Moment hierarchy for the spin-1 Heisenberg model on the bilayer J₁–J₂ square lattice, J = (1, 0.3, 0.2)

Spins 1 sit on the infinite bilayer J₁–J₂ square lattice. Its 2D cell has two sites (A1, A2), and A1(1,0) is A1 shifted by (1,0) cells. Each cell's nine bonds form three symmetry classes:
class 1, J₁ = 1: A1–A1(1,0), A1–A1(0,1), A2–A2(1,0), A2–A2(0,1) (in a layer, making separate nets)
class 2, J₂ = 0.3: A1–A1(1,1), A1–A1(1,−1), A2–A2(1,1), A2–A2(1,−1) (in a layer, making separate nets)
class 3, J₃ = 0.2: A1–A2 (rungs, making dimers)
H = Σ J Sᵢ·Sⱼ counts each bond once, with ħ = 1. Bound the ground-state energy per site, e.

Bounds and proved ranges are rounded outwards (lower ends down, upper ends up), and a tiny safety margin can shift even round values. Gaps and percentages come from the printed numbers.

Let c₁, c₂, c₃ be the means of ⟨S·S⟩ over each class. Then e = 2c₁ + 0.6 c₂ + 0.1 c₃. Squares give a first bound. Their four-spin terms cancel by S×S = iS, and an unbonded pair is given its extreme S·S.
Let S be A1's spin, and L₁ the sum over A1(1,0), A1(−1,0), A1(0,1), A1(0,−1), L₂ the sum over A1(1,1), A1(−1,−1), A1(1,−1), A1(−1,1) and L₃ the spin of A2. For U = −4.14 S − 0.99 L₁ − 0.01 L₂ − 0.19 L₃ + iS×(L₁ + 0.01 L₂ + 0.17 L₃) and V = 4.15 + S·(L₁ + 0.01 L₂ + 0.17 L₃),
  0 ≤ U†·U + V² = 51.5017 + 21.7972 S·L₁ + 0.2483 S·L₂ + 4.2983 S·L₃ + 2.9801 L₁² + 0.0598 L₁·L₂ + 1.0562 L₁·L₃ + 0.0003 L₂² + 0.0106 L₂·L₃ + 0.0939 L₃².
On average S·L₁ = 4c₁, S·L₂ = 4c₂, S·L₃ = c₃, L₁² ≤ 12 + 8c₂, L₁·L₂ ≤ 8 + 8c₁, L₁·L₃ ≤ 4, L₂² ≤ 20, L₂·L₃ ≤ 4 and L₃² = 2, so 87.6672 c₁ + 24.834 c₂ + 4.2983 c₃ ≥ −92.2023.
Multiplying by 0.02281 gives e ≥ −2.10314 + R, with the remainder R = 0.00032 c₁ + 0.03354 c₂ + 0.00196 c₃ (rounded away from zero). Since c₁ ≥ −2, c₂ ≥ −2 and c₃ ≥ −2, R ≥ −0.07164. So e ≥ −2.1748.

Any state bounds e from above. These repeat a unit along the given cell vectors, perhaps with commuting or disjoint gates on top, so that interval arithmetic can evaluate them on the infinite lattice.
optimized unit | repeated by | e ≤
four unentangled spins | (1,1) (1,−1) | −1.5 + 10⁻⁶
four spins with 18 commuting gates exp(−iθSᶻSᶻ), one a bond, in local axes | (1,1) (1,−1) | −1.7981
two 10-site clusters | (3,−1) (1,3) | −1.7415
two 10-site clusters joined by six 3-site gates | (3,−1) (1,3) | −1.8336

The matrix ⟨P†Q⟩ over any list of operators is positive semidefinite in every state. A ground state averaged over symmetries keeps its energy, so entries can be equated under translations and 16 point operations, and many vanish or coincide by spin symmetries and time reversal. Optimizing over the remaining entries, or moments, is a semidefinite program, whose dual certificate is verified in interval arithmetic. The list is centred on A1, with 1 included, and reach is the sum of an operator's sites' distances from the centre, in bonds. For example, with A1, A1(1,0), A1(1,1) as sites 0 to 2, the matrix's real part, summed over components, includes
P \ Q | S₀ | S₁ | S₂ | iS₀×S₁ | iS₀×S₂
S₀ | 2 | c₁ | c₂ | −c₁ | −c₂
S₁ | c₁ | 2 | c₁ | c₁ | 0
S₂ | c₂ | c₁ | 2 | 0 | c₂
iS₀×S₁ | −c₁ | c₁ | 0 | 4 − c₁ − ⟨(S₀·S₁)²⟩ | 2c₁ − Re⟨(S₀·S₁)(S₀·S₂)⟩
iS₀×S₂ | −c₂ | 0 | c₂ | 2c₁ − Re⟨(S₀·S₁)(S₀·S₂)⟩ | 4 − c₂ − ⟨(S₀·S₂)²⟩

rung | operators added (how many) | moments | e ≥ | relative gap to −1.8336 | uncertified c₁, c₂, c₃ | seconds
1 | Sᵢ to reach 1 (10) | 8 | −3.0001 | 64% | −2.00, 2.00, −2.00 | <0.1
2 | Sᵢ to reach 2 (34) | 24 | −3.0001 | 64% | −2.00, 2.00, −2.00 | <0.1
3 | Sᵢ·Sⱼ on bonds to reach 4 (101) | 186 | −3.0001 | 64% | −2.00, 2.00, −2.00 | 0.2
4 | Sᵢ×Sⱼ on bonds to reach 3 (69) | 377 | −1.9450 | 6.1% | −1.18, 0.84, −0.83 | 0.5
5 | rank-2 SᵢSⱼ on bonds to reach 3 (69) | 377 | −1.9449 | 6.1% | −1.18, 0.84, −0.83 | 0.7
6 | products of spins two steps apart to reach 2 (144) | 1098 | −1.9239 | 4.9% | −1.17, 0.83, −0.79 | 2
7 | three-spin products to reach 2 (144) | 1315 | −1.9142 | 4.4% | −1.17, 0.84, −0.81 | 4
8 | Sᵢ to reach 5 (202); Sᵢ·Sⱼ on bonds to reach 7 (413); Sᵢ×Sⱼ on bonds to reach 4 (101); rank-2 SᵢSⱼ on bonds to reach 4 (101) | 4421 | −1.9016 | 3.7% | −1.16, 0.82, −0.79 | 65
Rank 2 is the symmetric traceless part of the tensor product, and pairs two steps apart get all three products. Three-spin products live on connected triples, as Sᵢ(Sⱼ·Sₖ) and Sᵢ·(Sⱼ×Sₖ). The levels of a bond require −c₂ ≥ −1, but rungs 1, 2 and 3 have −2.00, −2.00 and −2.00. Rung 4 has −0.84.

Starting from rung 7's −1.9142, each group of operators is either dropped or extended by one shell, and the extensions' gains were used to choose rung 8:
operators | e ≥ if dropped | next reach (how many) | moments | e ≥ if extended
Sᵢ | −1.9376 | 3 (74) | 1575 | −1.9072
Sᵢ·Sⱼ on bonds | −1.9208 | 5 (205) | 1707 | −1.9135
Sᵢ×Sⱼ on bonds | −1.9612 | 4 (101) | 1557 | −1.9129
rank-2 SᵢSⱼ on bonds | −1.9142 | 4 (101) | 1557 | −1.9142
products of spins two steps apart | −1.9229 | 3 (336) | 2024 | −1.9119
three-spin products | −1.9239 | not run | – | –
Dropping Sᵢ×Sⱼ on bonds costs most, 0.047 or 58% of that rung's gap. Of the extensions that were run, that of Sᵢ gains most, 0.007 or 8.7% of that rung's gap.

Rung 8 raises the −2.1748 worked out above to −1.9016, with a separate certificate that isn't printed. So −1.9016 ≤ e ≤ −1.8336, which is 0.3336 to 0.4016 below the unentangled state's −1.5. Minimizing and maximizing a mean under rung 7 and e ≤ −1.8336 bounds it too.
symmetry-averaged mean | rung 8, uncertified | best trial state | proved range
c₁ | −1.159 | −1.136 | −1.187 to −1.032
c₂ | 0.825 | 0.851 | 0.521 to 0.971
c₃ | −0.790 | −0.730 | −1.240 to 0.146
S·S on A1–A2(1,0) (2 steps) | 0.725 | not run | −0.179 to 0.957
S·S on A1–A2(1,1) (2 steps) | −0.703 | not run | −1.017 to 0.241
S·S on A1–A2(2,0) (3 steps) | −0.709 | not run | −1.062 to 0.296
S·S on A1–A2(2,1) (3 steps) | 0.687 | not run | not run
S·S on A1–A2(3,0) (4 steps) | 0.692 | not run | not run

At other values of J₂, rung 7 and a state with commuting gates, its repeating unit and angles chosen afresh for each row, give these bounds, beside the rung's uncertified means:
J₂ | e ≥ | e ≤ | relative gap | c₁ | c₂ | c₃ | S·S on A1–A2(1,0)
−0.3 | −3.0076 | −2.9221 | 2.9% | −1.17 | 0.95 | −0.91 | 0.88
−0.1 | −2.6316 | −2.5428 | 3.5% | −1.18 | 0.93 | −0.89 | 0.86
0.1 | −2.2645 | −2.1677 | 4.5% | −1.18 | 0.90 | −0.86 | 0.82
0.5 | −1.6268 | −1.4362 | 13% | −0.98 | 0.40 | −0.75 | 0.52
0.7 | −1.8686 | −1.7386 | 7.5% | −0.15 | −1.05 | −0.89 | 0.03
1.1 | −2.7683 | −2.6115 | 6.0% | −0.07 | −1.16 | −0.84 | 0.01